# Completing a square for each off-diagonal term: the π electrons of formyl chloride with the three bonds at C each 8° out of plane

Formyl chloride (CHClO, SMILES O=CCl), with the three bonds at C each 8° out of plane. Bond lengths in Å: O–C 1.18. We keep 4 electrons in 3 localized RHF/cc-pVDZ orbitals, and freeze the other 28. Filled in the mean field: 1 = π(O–C), 2 = p(Cl). Empty: 3 = π*(O–C). Only the repulsion integrals that round to at least 10 millihartree in size are kept, and the mean field of the others is included in h.

H = Σ h_pq E_pq + ½ Σ (pq|rs) (E_pq E_rs − δ_qr E_ps), where E_pq = a†_p↑ a_q↑ + a†_p↓ a_q↓. It is defined by these rounded integrals, in units of 5 millihartree, with h_pq = h_qp and (pq|rs) = (qp|rs) = (rs|pq). Any others are zero.
h11 = −328, h22 = −295, h33 = −249, h12 = −7, h13 = −4, h23 = 6
(11|11) = 119, (11|22) = 46, (11|33) = 106, (22|22) = 102, (22|33) = 54, (33|33) = 111
(13|13) = 31, (23|23) = 4
(11|12) = −3, (11|13) = 18, (11|23) = −10, (22|13) = −7, (22|23) = 10, (33|23) = −10
(12|13) = −5

Proved bounds are rounded outwards, the gaps between them come from the printed numbers, and a number after “at most” is rounded up. Means, estimates and other approximate numbers below are rounded one at a time, so a list of them can miss its exact total in the last digit, and one that shows as zero may just be small. The bounds and gains that are used to compare choices come from unrounded coefficients, so a proof with rounded ones can differ from them. Choices that are combined are tuned again together, so their gains do not simply add.

The aim is to bound the lowest energy E with two up and two down electrons from below, by using the Cauchy–Schwarz inequality to trade every term that moves electrons for terms that only count them.

## A trial state

H is small enough to diagonalize numerically, so we use the ground state and its energy to choose a short trial state, allowing up to nine configurations and 30 determinants in all. For an upper bound, mix these configurations, where |↑2↓⟩ means a†_1↑ a†_2↑ a†_2↓ a†_3↓ acting on the vacuum, and so on:
φ1 = |220⟩
φ2 = |022⟩
φ3 = |↑2↓⟩ − |↓2↑⟩
φ4 = |202⟩
The determinant |220⟩ has the energy −2·328 − 2·295 + 119 + 102 + 4·46 = −841. By the Slater–Condon rules, the lower triangle of ⟨φi|H + 841|φj⟩ is
φ1: 0
φ2: 31, 174
φ3: 0, −36, 218
φ4: 4, 0, 0, 279
Take ψ = 100 φ1 − 18 φ2 − 3 φ3 − φ4. Then ⟨ψ|H + 841|ψ⟩ = −57671 and ⟨ψ|ψ⟩ = 10343, so E ≤ −841 − 57671/10343 ≤ −846.57.

## The terms to pay for

Write a1 = a_1↑ and b1 = a_1↓, x1 = a1†a1 and y1 = b1†b1 for their occupations, x1′ = 1 − x1, and so on. Let D be the part of H that is diagonal in these occupations. The ground state can be taken even or odd under reversing all spins. Then a term and its mirror image have the same mean, so we add their coefficients, and we average over each determinant and its mirror image. Measured from −841, D has the values
|220⟩ 0, |↑2↓⟩ 78, |2↑↓⟩ 87, |↑↓2⟩ 162, |022⟩ 174, |202⟩ 279

The amplitude of a single hop can depend on the other occupations. Wherever the hop can act, we can rewrite it by using x + x′ = 1 and the fixed numbers of electrons: the x′ add up to 1 and the y′ add up to 1. We choose the form whose pieces will be cheapest, which usually means factors that are rarely 1 in ψ:
a2†a1: −14 − 6 y1 becomes −14 y1′ − 20 y2′ − 20 y3′
a3†a1: −8 + 36 y1 − 14 x2 − 14 y2 becomes −36 y1′ + 14 y2′
a3†a2: 12 − 10 x1 − 20 y1 + 20 y2 − 20 y3 becomes 2 y1′ − 38 y2′ + 2 y3′

The rest of H is then Σ t (X + X†), with these terms.

| term | X | t | 2t ⟨X⟩ in ψ |
| --- | --- | --- | --- |
| 1 | a1†b3†b1a2 | −10 | 0.00 |
| 2 | a1†b3†b1a3 | 31 | 0.05 |
| 3 | a2†b3†b1a1 | −10 | 0.00 |
| 4 | a2†b3†b2a3 | 4 | 0.00 |
| 5 | a3†b3†b1a1 | 31 | −10.79 |
| 6 | a3†b3†b2a2 | 4 | −0.08 |
| 7 | y1′a2†a1 | −14 | 0.00 |
| 8 | y2′a2†a1 | −20 | 0.00 |
| 9 | y3′a2†a1 | −20 | 0.00 |
| 10 | y1′a3†a1 | −36 | −0.38 |
| 11 | y2′a3†a1 | 14 | 0.00 |
| 12 | y1′a3†a2 | 2 | 0.00 |
| 13 | y2′a3†a2 | −38 | 0.00 |
| 14 | y3′a3†a2 | 2 | 0.00 |

## Choosing how to factor each term

If X = ±A†B, and α and β are positive with αβ ≥ t², then
α A†A + β B†B + t (X + X†) = (αA ± tB)†(αA ± tB)/α + (β − t²/α) B†B ≥ 0.
So the term can be traded for −α A†A − β B†B, which is diagonal. In a state where these two have the means p and q, the best ratio is α/β = q/p, and the trade costs 2|t| √(pq). We want the factoring with the smallest pq, among those with at most two fermion operators in each factor. To estimate p and q, use ψ, adding 0.001 to the probability of every determinant, without normalizing again, so that none is free.

Term 2, a1†b3†b1a3:
(b3a1)†(b1a3): ⟨x1y3⟩ ≈ 0.005 and ⟨x3y1⟩ ≈ 0.005, which costs about 0.31
−(b1†a1)†(b3†a3): ⟨x1y1′⟩ ≈ 0.0029 and ⟨x3y3′⟩ ≈ 0.0029, which costs about 0.18
(a3†a1)†(b3†b1): ⟨x1x3′⟩ ≈ 0.9707 and ⟨y1y3′⟩ ≈ 0.9707, which costs about 60.18
(b1†b3)†(a1†a3): ⟨y1′y3⟩ ≈ 0.0352 and ⟨x1′x3⟩ ≈ 0.0352, which costs about 2.18
−(a3†b3)†(a1†b1): ⟨x3′y3⟩ ≈ 0.0029 and ⟨x1′y1⟩ ≈ 0.0029, which costs about 0.18
(a3†b1†)†(a1†b3†): ⟨x3′y1′⟩ ≈ 0.002 and ⟨x1′y3′⟩ ≈ 0.002, which costs about 0.12
Take (a3†b1†)†(a1†b3†).

Term 3, a2†b3†b1a1:
(b3a2)†(b1a1): ⟨x2y3⟩ ≈ 0.0362 and ⟨x1y1⟩ ≈ 0.9709, which costs about 3.75
−(b1†a2)†(b3†a1): ⟨x2y1′⟩ ≈ 0.0342 and ⟨x1y3′⟩ ≈ 0.9688, which costs about 3.64
(a1†a2)†(b3†b1): ⟨x1′x2⟩ ≈ 0.0352 and ⟨y1y3′⟩ ≈ 0.9707, which costs about 3.70
(b1†b3)†(a2†a1): ⟨y1′y3⟩ ≈ 0.0352 and ⟨x1x2′⟩ ≈ 0.0031, which costs about 0.21
−(a1†b3)†(a2†b1): ⟨x1′y3⟩ ≈ 0.0333 and ⟨x2′y1⟩ ≈ 0.0021, which costs about 0.17
(a1†b1†)†(a2†b3†): ⟨x1′y1′⟩ ≈ 0.032 and ⟨x2′y3′⟩ ≈ 0.001, which costs about 0.11
Take (a1†b1†)†(a2†b3†).

Term 5, a3†b3†b1a1:
(b3a3)†(b1a1): ⟨x3y3⟩ ≈ 0.03542 and ⟨x1y1⟩ ≈ 0.97093, which costs about 11.50
−(b1†a3)†(b3†a1): ⟨x3y1′⟩ ≈ 0.0333 and ⟨x1y3′⟩ ≈ 0.9688, which costs about 11.14
(a1†a3)†(b3†b1): ⟨x1′x3⟩ ≈ 0.0352 and ⟨y1y3′⟩ ≈ 0.9707, which costs about 11.46
(b1†b3)†(a3†a1): ⟨y1′y3⟩ ≈ 0.0352 and ⟨x1x3′⟩ ≈ 0.9707, which costs about 11.46
−(a1†b3)†(a3†b1): ⟨x1′y3⟩ ≈ 0.0333 and ⟨x3′y1⟩ ≈ 0.9688, which costs about 11.14
(a1†b1†)†(a3†b3†): ⟨x1′y1′⟩ ≈ 0.03233 and ⟨x3′y3′⟩ ≈ 0.96784, which costs about 10.97
Take (a1†b1†)†(a3†b3†).

Term 10, y1′a3†a1:
(b1†a3)†(b1†a1): ⟨x3y1′⟩ ≈ 0.03333 and ⟨x1y1′⟩ ≈ 0.00287, which costs about 0.70
−(a1†b1†)†(a3†b1†): ⟨x1′y1′⟩ ≈ 0.0323 and ⟨x3′y1′⟩ ≈ 0.0019, which costs about 0.56
(y1′)†(a3†a1): ⟨y1′⟩ ≈ 0.0352 and ⟨x1x3′⟩ ≈ 0.9707, which costs about 13.31
(a1†a3)†(y1′): ⟨x1′x3⟩ ≈ 0.0352 and ⟨y1′⟩ ≈ 0.0352, which costs about 2.53
Take −(a1†b1†)†(a3†b1†).

## Balancing the squares

Factor the other terms by the same rule. The bound will be the lowest value of what is left of D, so no determinant may be lowered too far. Each proof is tuned with a small margin for rounding and a slight preference for small α and β, which can lower its bound a little. With the ratios that suit ψ, |↑2↓⟩ would be left at about −39.5. Shifting the ratios numerically, to make the lowest value as high as possible, gives these.

| term | t | X | α A†A | β B†B | slack in ψ |
| --- | --- | --- | --- | --- | --- |
| 1 | −10 | (a2†b1†)†(a1†b3†) | 55.2 x2′y1′ | 1.82 x1′y3′ | 0.00 |
| 2 | 31 | (a3†b1†)†(a1†b3†) | 31 x3′y1′ | 31 x1′y3′ | 0.11 |
| 3 | −10 | (a1†b1†)†(a2†b3†) | 1.87 x1′y1′ | 53.6 x2′y3′ | 0.06 |
| 4 | 4 | (a3†b2†)†(a2†b3†) | 4 x3′y2′ | 4 x2′y3′ | 0.00 |
| 5 | 31 | (a1†b1†)†(a3†b3†) | 162 x1′y1′ | 5.94 x3′y3′ | 0.03 |
| 6 | 4 | (a2†b2†)†(a3†b3†) | 202 x2′y2′ | 0.08 x3′y3′ | 0.02 |
| 7 | −14 | −(a1†b1†)†(a2†b1†) | 0.98 x1′y1′ | 201 x2′y1′ | 0.03 |
| 8 | −20 | −(a1†b2†)†(a2†b2†) | 29.8 x1′y2′ | 13.43 x2′y2′ | 0.00 |
| 9 | −20 | −(a1†b3†)†(a2†b3†) | 9.74 x1′y3′ | 41.1 x2′y3′ | 0.01 |
| 10 | −36 | −(a1†b1†)†(a3†b1†) | 13.84 x1′y1′ | 93.7 x3′y1′ | 0.14 |
| 11 | 14 | −(a1†b2†)†(a3†b2†) | 37.5 x1′y2′ | 5.23 x3′y2′ | 0.00 |
| 12 | 2 | −(a2†b1†)†(a3†b1†) | 11 x2′y1′ | 0.37 x3′y1′ | 0.00 |
| 13 | −38 | −(a2†b2†)†(a3†b2†) | 68.2 x2′y2′ | 21.18 x3′y2′ | 0.01 |
| 14 | 2 | −(a2†b3†)†(a3†b3†) | 56 x2′y3′ | 0.08 x3′y3′ | 0.08 |

What is left of D is
|220⟩ −6.1, |↑2↓⟩ −5.815, |2↑↓⟩ −5.555, |↑↓2⟩ −5.25, |022⟩ −4.69, |202⟩ −4.63
Its lowest value gives E ≥ −841 − 6.1 = −847.1. That is at most 0.53 below the upper bound. The slacks in the table account for 0.49, and determinants that are left above the lowest for 0.04.

## Looking for better squares

No ratios can do much better with these squares, because they can't rule out a mixture of determinants with about these probabilities, each including its mirror image, in which the terms lower the energy by as much as the squares allow:
|220⟩ 0.953, |↑2↓⟩ 0.010, |2↑↓⟩ 0.0024, |↑↓2⟩ 0.00033, |022⟩ 0.034, |202⟩ 0.00037
These are rounded, and any under 0.000001 are left out, so they may not add up to exactly 1.

A new square can help only if it rules that mixture out.
- Another factoring can help only if its pq is smaller for the mixture.
- Putting 1 = a†a + aa† between A† and B, for any spin orbital, gives factors with one more fermion operator, which lower fewer determinants.
- A square of two products lets its term lower the energy, whatever its sign in ψ. If the term doesn't really lower the energy, add a third product that cancels the other two on ψ. Its cross terms change other terms' coefficients.

For each term, we scan all the other factorings, and all the ways to insert 1 just once in its present factoring, to find which cost least for the mixture. We also scan the terms' factors for a third product that cancels well. The candidates are the most promising few of each kind, judged by their costs and by the terms' signs in ψ.

With the best unrounded ratios, the squares so far give about −847.03. Here are the candidates that the scan picks, with costs from the unrounded probabilities, and each with the rise from that when all the ratios are balanced again (computed, not proved).
1. Square a3†b1† + a1†b3† + 0.33 a1†b1† for term 2. That term's full cost for the mixture is 0.31, and it contributes 0.05 in ψ. Rise: 0.27.
2. Square a1†b1† − a2†b3† + 0.18 a3†b3† for term 3. That term's full cost for the mixture is 0.13, and it contributes 0.00 in ψ. Rise: 0.17.
3. Factor some of term 4 as (b2†b3)†(a2†a3). Its cost for the mixture goes from 0.01 to 0.01. Rise: 0.00.
4. Square a1†b3† + a2†b3† + 0.17 a1†b1† for term 9. That term's full cost for the mixture is 0.10, and it contributes 0.00 in ψ. Rise: 0.00.
5. Factor some of term 11 as (b2†a3)†(b2†a1). Its cost for the mixture goes from 0.01 to 0.03. Rise: 0.00.
We add them in turn, largest rise first, and keep up to four that each gain more than 0.03 plus 6% of the gap to the upper bound, both alone and on top of those already kept. If together they close less than 15% of that gap, we keep none.
Take candidates 1 and 2, for a bound of about −846.62.

We scan again, and try five candidates, but none adds enough to keep. The best would raise the bound by about 0.01 (computed, not proved).

## The improved proof

With |A|² = A†A, subtract
54.5|a3†b1† + a1†b3† + 0.33 a1†b1†|², which takes 54.5 x3′y1′ + 54.5 x1′y3′ + 5.93505 x1′y1′ from D
11.1|a1†b1† − a2†b3† + 0.18 a3†b3†|², which takes 11.1 x1′y1′ + 11.1 x2′y3′ + 0.35964 x3′y3′ from D
That leaves t = −23.5 for term 2, t = 1.1 for term 3, t = 29.002 for term 5, t = −0.03 for term 10 and t = 0.002 for term 14.

| term | t | X | α A†A | β B†B | slack in ψ |
| --- | --- | --- | --- | --- | --- |
| 1 | −10 | (a2†b1†)†(a1†b3†) | 30 x2′y1′ | 3.34 x1′y3′ | 0.00 |
| 2 | −23.5 | (a3†b1†)†(a1†b3†) | 23.5 x3′y1′ | 23.5 x1′y3′ | 0.00 |
| 3 | 1.1 | (a1†b1†)†(a2†b3†) | 0.07 x1′y1′ | 19 x2′y3′ | 0.00 |
| 4 | 4 | (a3†b2†)†(a2†b3†) | 4 x3′y2′ | 4 x2′y3′ | 0.00 |
| 5 | 29.002 | (a1†b1†)†(a3†b3†) | 161 x1′y1′ | 5.23 x3′y3′ | 0.01 |
| 6 | 4 | (a2†b2†)†(a3†b3†) | 247 x2′y2′ | 0.07 x3′y3′ | 0.01 |
| 7 | −14 | −(a1†b1†)†(a2†b1†) | 0.8 x1′y1′ | 247 x2′y1′ | 0.03 |
| 8 | −20 | −(a1†b2†)†(a2†b2†) | 31.8 x1′y2′ | 12.58 x2′y2′ | 0.00 |
| 9 | −20 | −(a1†b3†)†(a2†b3†) | 6.66 x1′y3′ | 60.1 x2′y3′ | 0.01 |
| 10 | −0.03 | −(a1†b1†)†(a3†b1†) | 0.01 x1′y1′ | 0.17 x3′y1′ | 0.00 |
| 11 | 14 | −(a1†b2†)†(a3†b2†) | 14 x1′y2′ | 14 x3′y2′ | 0.00 |
| 12 | 2 | −(a2†b1†)†(a3†b1†) | 6 x2′y1′ | 0.67 x3′y1′ | 0.00 |
| 13 | −38 | −(a2†b2†)†(a3†b2†) | 23.91 x2′y2′ | 60.4 x3′y2′ | 0.00 |
| 14 | 0.002 | −(a2†b3†)†(a3†b3†) | 0.19 x2′y3′ | 0.01 x3′y3′ | 0.01 |

What is left of D is
|220⟩ −5.66964, |↑2↓⟩ −5.42, |2↑↓⟩ 0.605, |↑↓2⟩ −2.4, |022⟩ −4.91505, |202⟩ −4.49
Its lowest value gives E ≥ −841 − 5.66964 = −846.66964. That is at most 0.10 below the upper bound. The slacks in the table account for 0.07, the squares of three products for 0.00, and determinants that are left above the lowest for 0.02. Rounding accounts for the remaining 0.01.

## Result

So, rounding outwards, −846.67 ≤ E ≤ −846.57 is proved for this Hamiltonian. The window is 0.10 wide (about 0.50 millihartree), against the 5.57 by which the upper bound lies below the lowest determinant. Diagonalizing in floating point gives E ≈ −846.61, which isn't part of the proof.